Building Bazley's bound for ¹Σ⁺, ³Σ⁺ and ³Π in CH₂⁶⁺ (line with spacings R and 2R, R = 1 bohr)

Two electrons move in the continuum around fixed nuclei: H(1), H(2) and C lie on a line in that order, with spacings R and 2R, where R = 1. In atomic units Ĥ = h₁ + h₂ + 1/r₁₂, with h = −∇²/2 − 1/r_H(1) − 1/r_H(2) − 6/r_C. Energies omit the nuclear repulsion, 1/1 + 6/2 + 6/3 = 6. The point group is C∞v, of whose rotations about the z axis only multiples of 45° are used to sort the states. In each of the sectors ¹Σ⁺ (totally symmetric), ³Σ⁺ and ³Π (transforming like x), the levels are E₀ ≤ E₁ ≤ …, with each multiplet counted once. Which configurations carry the lower bound on E₀?

Bounds are rounded outwards (lower ones down, upper ones up). Gaps and percentages come from the printed numbers.

The states of h below −1.42 are counted by the eigenvalues above 1 of its Birman–Schwinger kernel. Expanding that in 1950 Sturmians, with a bound on the rest, shows that eigenvalue number 33 is at most 0.988, so there are only 32: 12×σ + 6×π + 3×δ + φ. Gaussian orbitals |i⟩ approximate those, and 3×π + 6×σ + δ more, marked °, allow for correlation. Bounds on their residuals prove h ≥ Σ eᵢ|i⟩⟨i| − 1.42(1 − P), where P projects on all 46. These are the main ones used below, with their radius about the centre of charge, their mean inverse distance from each kind of centre (which shows where they sit) and their e:

orbital | √⟨r²⟩ | ⟨1/r_H(1)⟩ | ⟨1/r_H(2)⟩ | ⟨1/r_C⟩ | e
1σ | 0.687 | 0.33 | 0.50 | 6.00 | −18.843
2σ | 0.863 | 0.42 | 0.72 | 1.43 | −5.580
1π | 1.08 | 0.33 | 0.49 | 1.50 | −5.314
3σ | 1.40 | 0.29 | 0.40 | 1.52 | −5.182
4σ | 1.7 | 0.97 | 1.44 | 0.62 | −3.918
2π | 1.7 | 0.46 | 0.65 | 0.67 | −2.999
5σ | 2.0 | 0.42 | 0.53 | 0.65 | −2.774
6σ | 2.3 | 1.01 | 0.74 | 0.60 | −2.622
3π | 2.3 | 0.26 | 0.35 | 0.69 | −2.601
7σ | 2.6 | 0.23 | 0.29 | 0.70 | −2.510
4π | 2.5 | 0.55 | 0.57 | 0.48 | −2.092
6π | 3.9 | 0.20 | 0.25 | 0.41 | −1.562
10σ | 3.7 | 0.51 | 0.47 | 0.40 | −1.522
12σ | 4.3 | 0.18 | 0.21 | 0.41 | −1.507
7π° | 1.8 | 0.33 | 0.46 | 1.46 | −1.053
14σ° | 2.1 | 0.44 | 0.90 | 1.11 | −0.373
15σ° | 2.2 | 0.34 | 0.71 | 1.36 | −0.232
8π° | 1.7 | 0.33 | 0.48 | 1.55 | −0.144
9π° | 0.80 | 0.33 | 0.50 | 4.40 | 9.848
18σ° | 0.79 | 0.33 | 0.49 | 10.32 | 15.416

Without repulsion a configuration has its bare energy, the sum of its e. A state with an electron outside P is only known to lie above −18.843 − 1.42 = −20.263, a ceiling on every bound from these orbitals. Bazley's projection restores part of the repulsion: by Cauchy–Schwarz, 1/r₁₂ is at least the operator that is (Q r₁₂ Q)⁻¹ on a set Q of configurations and 0 elsewhere, so that replacement lowers every level. A bound is set either by an eigenvalue of the matrix inside Q or by something left outside. Q starts from the lowest configuration. Each later step adds the lowest one outside if that holds the bound down, and otherwise the one that gains most at that step. The first few give a certificate: with their bare energies D on a diagonal and a rounded matrix M ≥ Q r₁₂ Q, completing squares in D + M⁻¹ − x leaves as many negative ones as there are eigenvalues below x. That is done with the exact M⁻¹ and shown rounded, without terms under 0.0005, and rounding M and x can leave it a little below the table's row for the same configurations. The conclusions use each table's last row, and not these short certificates.

¹Σ⁺ has 18·19/2 (σ⊗σ) + 9·10/2 (π⊗π) + 4·5/2 (δ⊗δ) + 1·2/2 (φ⊗φ) = 227 configurations. From above, 64 correlated Gaussians give −34.0735, which leaves 3.6125 to recover from bare (1σ)².

added to Q | its bare energy | bound set by | E₀ ≥ | recovered
(1σ)² | −18.843 − 18.843 = −37.686 | Q's matrix | −34.942 | 76.0%
1σ 18σ° | −18.843 + 15.416 = −3.427 | Q's matrix | −34.870 | 78.0%
1σ 3σ | −18.843 − 5.182 = −24.025 | Q's matrix | −34.806 | 79.7%
1σ 15σ° | −18.843 − 0.232 = −19.075 | Q's matrix | −34.769 | 80.7%
1σ 2σ | −18.843 − 5.580 = −24.423 | Q's matrix | −34.730 | 81.8%
1σ 7σ | −18.843 − 2.510 = −21.353 | Q's matrix | −34.703 | 82.6%
1σ 12σ | −18.843 − 1.507 = −20.350 | Q's matrix | −34.679 | 83.2%
all 227 |  | Q's matrix | −34.321 | 93.1%

For the first three, with x = −34.819:

rows of M | rows of M⁻¹, to four decimals | diagonal of D + M⁻¹ − x
0.366  −0.064  −0.081 | 2.8820  0.5023  0.2796 | 0.0150
−0.064  0.400  −0.059 | 0.5023  2.6109  0.2069 | 34.0029
−0.081  −0.059  0.941 | 0.2796  0.2069  1.0997 | 11.8937

The quadratic form is about 34.003(v₂ + 0.015v₁ + 0.006v₃)² + 11.892(v₃ + 0.023v₁)² + 0.0011v₁². Outside Q nothing is below 1σ 2σ at −24.423, so E₀ ≥ −34.819, against the table's −34.806.

³Σ⁺ has 18·17/2 (σ⊗σ) + 9·8/2 (π⊗π) + 4·3/2 (δ⊗δ) = 195 configurations. From above, 256 correlated Gaussians give −23.3072, which leaves 1.1158 to recover from bare 1σ 2σ.

added to Q | its bare energy | bound set by | E₀ ≥ | recovered
1σ 2σ | −18.843 − 5.580 = −24.423 | 1σ 3σ | −24.025 | 35.7%
1σ 3σ | −18.843 − 5.182 = −24.025 | Q's matrix | −23.442 | 87.9%
1σ 4σ | −18.843 − 3.918 = −22.761 | Q's matrix | −23.420 | 89.9%
1σ 6σ | −18.843 − 2.622 = −21.465 | Q's matrix | −23.405 | 91.2%
1σ 14σ° | −18.843 − 0.373 = −19.216 | Q's matrix | −23.397 | 92.0%
1σ 10σ | −18.843 − 1.522 = −20.365 | Q's matrix | −23.388 | 92.8%
1σ 5σ | −18.843 − 2.774 = −21.617 | Q's matrix | −23.382 | 93.3%
all 195 |  | Q's matrix | −23.323 | 98.6%

For the first three, with x = −23.422:

rows of M | rows of M⁻¹, to four decimals | diagonal of D + M⁻¹ − x
1.014  −0.068  −0.289 | 1.0313  0.0758  0.1405 | 0.0303
−0.068  0.970  −0.024 | 0.0758  1.0368  0.0219 | 0.4338
−0.289  −0.024  2.135 | 0.1405  0.0219  0.4876 | 1.1486

The quadratic form is about 1.149(v₃ + 0.122v₁ + 0.019v₂)² + 0.433(v₂ + 0.169v₁)² + 0.0008v₁². Outside Q nothing is below 1σ 5σ at −21.617, so E₀ ≥ −23.422, against the table's −23.420.

³Π has 18·9 (σ⊗π) + 9·4 (π⊗δ) + 4·1 (δ⊗φ) = 202 configurations. From above, 128 correlated Gaussians give −22.8636, which leaves 1.2934 to recover from bare 1σ 1π.

added to Q | its bare energy | bound set by | E₀ ≥ | recovered
1σ 1π | −18.843 − 5.314 = −24.157 | Q's matrix | −23.038 | 86.5%
1σ 3π | −18.843 − 2.601 = −21.444 | Q's matrix | −23.014 | 88.4%
1σ 2π | −18.843 − 2.999 = −21.842 | Q's matrix | −23.002 | 89.3%
1σ 7π° | −18.843 − 1.053 = −19.896 | Q's matrix | −22.989 | 90.3%
1σ 6π | −18.843 − 1.562 = −20.405 | Q's matrix | −22.980 | 91.0%
1σ 8π° | −18.843 − 0.144 = −18.987 | Q's matrix | −22.968 | 91.9%
1σ 9π° | −18.843 + 9.848 = −8.995 | Q's matrix | −22.958 | 92.7%
all 202 |  | Q's matrix | −22.884 | 98.4%

For the first three, with x = −23.004:

rows of M | rows of M⁻¹, to four decimals | diagonal of D + M⁻¹ − x
0.895  −0.222  −0.167 | 1.1669  0.1285  0.0947 | 0.0139
−0.222  1.912  0.141 | 0.1285  0.5401  −0.0293 | 2.1001
−0.167  0.141  1.867 | 0.0947  −0.0293  0.5463 | 1.7083

The quadratic form is about 2.100(v₂ + 0.061v₁ − 0.014v₃)² + 1.708(v₃ + 0.056v₁)² + 0.0005v₁². Outside Q nothing is below 1σ 4π at −20.935, so E₀ ≥ −23.004, against the table's −23.002.

Taking out of the full Q every configuration with an orbital of one symmetry lowers the bounds by:

orbitals | ¹Σ⁺ | ³Σ⁺ | ³Π
σ | 3.365 (to bare (1σ)²) | 1.100 (to bare 1σ 2σ) | 1.273 (to bare 1σ 1π)
π | 0.117 | 0.013 | 1.273 (to bare 1σ 1π)
δ | 0.002 | 0.001 | 0.014
φ | under 0.001 | unused | under 0.001

The full bounds took 29 s. In the vector that attains each (uncertified), the slack comes from the projected repulsion and from replacing h by e. Those two parts reach from the unrounded bound up to that vector's own true energy, and so need not add up to the gap to the Gaussians' upper bound. That gap is also given relative to the ionization energy (the ion's ground energy, from a separate trial function, less this level's upper bound: −18.834 + 34.073 = 15.239 for ¹Σ⁺, −18.834 + 23.307 = 4.473 for ³Σ⁺, −18.834 + 22.863 = 4.029 for ³Π).

sector | leading weights | true − projected repulsion | ⟨h₁ + h₂⟩ − bare | gap
¹Σ⁺ | (1σ)² 0.994, 1σ 3σ 0.0015, 1σ 2σ 0.0011 | 3.5037 − 3.2660 = 0.2377 | 0.0232 | 0.2475 (1.6%)
³Σ⁺ | 1σ 2σ 0.929, 1σ 3σ 0.032, 1σ 4σ 0.030 | 1.0119 − 1.0071 = 0.0048 | 0.0146 | 0.0158 (0.35%)
³Π | 1σ 1π 0.975, 1σ 3π 0.010, 1σ 2π 0.0085 | 1.2071 − 1.1982 = 0.0089 | 0.0167 | 0.0204 (0.51%)